The saturation field of the spin-1 Heisenberg J₁–J₂ chain

Each site n ∈ ℤ has a spin Sₙ of length 1 (ħ = 1), and

H = H₀ − h Sᶻ_total, with H₀ = Σₙ [Sₙ·Sₙ₊₁ + 0.5 Sₙ·Sₙ₊₂].

Bracket h_sat, the least h at which the polarized state is a ground state.

Upper bounds are rounded up, after adding a tiny safety margin.

The polarized state has ⟨H₀⟩ = 1 + 0.5 × 1 = 1.5 per site. A magnon (one spin lowered by a step) of momentum k costs h + T(k), with T(k) = −3 + 2 cos k + cos 2k.

With u = cos k, h + T = h + 2u² + 2u − 4. This is h at k = 0 and h − 4 at k = π. Over all k, the largest root in h occurs at cos k = −1/2. Below it a magnon lowers the energy, so h_sat ≥ h₁ = 4.5, where h + T = 2(u + 0.5)².

For each spin let ν = s − Sᶻ and β = S⁺/√(2s). Then, summing the quadratic form over sites, H = const + β†(h + T)β + V, with

V = Σₙ [νₙνₙ₊₁ + 0.5 νₙνₙ₊₂ + (h − 3) νₙ(νₙ − 1)/2].

At h = 4.5, with |A|² = A†A, β†(h + T)β = Σₙ [(1/4) |S⁺ₙ + S⁺ₙ₊₁ + S⁺ₙ₊₂|²]. Every part is nonnegative at h₁, so h_sat = h₁ exactly.

For comparison, H is the sum of the translates of

K = (1/2) (S₁·S₂ + S₂·S₃ + S₁·S₃) − h[(1/3) (Sᶻ₁ + Sᶻ₂ + Sᶻ₃)],

whose polarized state lies below all its states with 1, 2, 3 and 4 magnons beyond h ≈ 4.50000, 3.750, 3.000 and 1.875 respectively (no larger number needs more than the highest of these), so h_sat ≤ 4.50001.

With coupling g on Sₙ·Sₙ₊₂, the cluster S₁…S₅ confirms each h₁ as h_sat to 0.00001:

g | h₁ | reached at
−0.5 | 4 | k = π
0.25 | 4 | k = π
0.75 | 16/3 | cos k = −1/3
1 | 6.25 | cos k = −1/4
1.5 | 49/6 | cos k = −1/6
2 | 10.125 | cos k = −1/8